Free energy of the three-species Widom–Rowlinson gas on the honeycomb lattice

The infinite honeycomb lattice has sites A and B in each cell (x,y). The bonds are A–B, A–B(−1,0), A–B(0,−1) and their translates, where a bare letter means cell 0. Each site is empty (0, with n = 0) or holds a particle a, b or c (n = 1). cᵢⱼ is 1 for two particles of different species and otherwise 0. The Boltzmann weight has a factor (1 − cᵢⱼ) for each bond and 5^nᵢ for each site. Z sums these weights on a box of N sites with free boundaries. Bound p = lim (ln Z)/N, which is −βf per site.

Bounds are rounded outwards (lower ones down, upper ones up). Gaps and percentages come from the printed numbers.

Give the states 0, a, b, c independent probabilities (1/6, 0, 0, 5/6) on every site, which breaks no exclusion. By Gibbs–Bogoliubov, p is at least any state's entropy plus its mean log weight, here 0.4506 + (5/6) ln 5, so p ≥ 1.7917.

Order the sites by y, then x, then letter, and write the weight as a product of one factor W per site, which depends on that site and on a few earlier ones, its shield. Summing over the last site turns its W into a number R(shield), and so on backwards, so each site multiplies Z by between min R and max R. Moving a positive factor from some sites in one W to their translates in another leaves p unchanged, and can make R more even. Each site is numbered 0, and its shield 1, 2, … is the first k of its list, but always includes those before the semicolon, with which it interacts.
A: B(−1,0), B(0,−1); B(1,−1), B(2,−1), B(3,−1), B(−2,0), B(4,−1)
B: A; B(1,−1), B(−1,0), B(2,−1), B(3,−1), B(−2,0), B(4,−1)
Shield states are listed up to permuting the species. States that break an exclusion within the shield cannot occur, and are left out.

With nothing moved, only the sites that interact with site 0 matter.
A: W = (1 − c₀₁)(1 − c₀₂) · 5^n₀, so R(00) = 1 + 3×5 = 16, R(0a) = R(a0) = R(aa) = 1 + 5 = 6, R(ab) = 1.
B: W = (1 − c₀₁) · 5^n₀, so R(0) = 1 + 3×5 = 16, R(a) = 1 + 5 = 6.
Hence 1 × 6 ≤ e^(2p) ≤ 16 × 16, and 0.895 ≤ p ≤ 2.773.

At k = 1, move factors from 1 of A to 0 of B and 1 of B to 0 of A.
A: W = (1 − c₀₁)(1 − c₀₂) · 5^n₀ · (5/2)^(−n₀ + n₁), so R(00) = 1 + 3×2 = 7, R(0a) = 1 + 2 = 3, R(a0) = R(aa) = 5/2 + 5 = 15/2, R(ab) = 5/2.
B: W = (1 − c₀₁) · 5^n₀ · (2/5)^(n₀ − n₁), so R(0) = 1 + 3×2 = 7, R(a) = 5/2 + 5 = 15/2.
Hence 5/2 × 7 ≤ e^(2p) ≤ 15/2 × 15/2, and 1.431 ≤ p ≤ 2.015.

At k = 2, move factors from 1 of A to 0 of B; 2 of A to 0 of B; 1 of B to 0 of A and 1,2 of A to 0,2 of B.
A: W = (1 − c₀₁)(1 − c₀₂) · 5^n₀ · (7/3)^(n₁ − n₁n₂ + n₂) · (4/9)^n₀ · (10/3)^c₁₂, so R(00) = 1 + 3×20/9 = 23/3, R(0a) = R(a0) = R(aa) = 7/3 + 140/27 = 203/27, R(ab) = 70/9.
B: W = (1 − c₀₁) · 5^n₀ · (3/7)^(2n₀ − n₀n₂) · (9/4)^n₁ · (3/10)^c₀₂, so R(00) = 1 + 3×45/49 = 184/49, R(0a) = 1 + 15/7 + 2×9/14 = 31/7, R(a0) = 9/4 + 405/196 = 423/98, R(aa) = 9/4 + 135/28 = 99/14, R(ab) = 9/4 + 81/56 = 207/56.
Hence 203/27 × 207/56 ≤ e^(2p) ≤ 70/9 × 99/14, and 1.662 ≤ p ≤ 2.004.

Next, arbitrary moved factors are optimized for each side separately, the lower one by a local search, which tries breaking the symmetry only up to k = 6. The upper bound is then the Markov entropy decomposition, which replaces the entropy per site by that of a site given its shield. Gaps are relative to Δ ≈ 1.81, the midpoint of the best bounds.
k | shield states | p ≥ | p ≤ | gap/Δ | time
1 | 7 | 1.795 | 1.996 | 11% | 0.2 s
2 | 10 | 1.801 | 1.902 | 5.6% | 0.2 s
3 | 26 | 1.803 | 1.858 | 3.0% | 0.2 s
4 | 86 | 1.803 | 1.830 | 1.5% | 0.3 s
5 | 310 | 1.803 | 1.825 | 1.2% | 1 s
6 | 1,174 | 1.803 | 1.818 | 0.83% | 13 s
7 | 4,566 | 1.803 | 1.815 | 0.66% | 32 s

Adding B(2,−1) for A and B(2,−1) for B at k = 4 divides the gap by 2.0, while adding B(3,−1) for A and B(3,−1) for B at k = 5 removes 19% of it. The table's best lower bound uses factors that break the symmetry as the product state does. The symmetric ones found give only 1.779. The Bethe approximation, 1.8039, is not excluded by the bounds. At k = 5, the upper bound is 2.773 with nothing moved, 1.996 with one-site factors, 1.848 with pairs and 1.825 with triples, as with all factors.

The local distribution that attains the k = 7 upper bound has, uncertified, ⟨nᵢ⟩ = 0.762, against 0.833 in the product state. With the weight 5^(nᵢ) changed to w^(nᵢ), the bounds on p are these.
w | product state ≥ | k = 5 ≥ | k = 5 ≤
2 | 0.972 | 1.2357 | 1.2423
3 | 1.151 | 1.457 | 1.476
4 | 1.282 | 1.627 | 1.663
5 | 1.791 | 1.803 | 1.825
6 | 1.945 | 1.948 | 1.967
8 | 2.197 | 2.1984 | 2.2063
15 | 2.772 | 2.7725 | 2.7740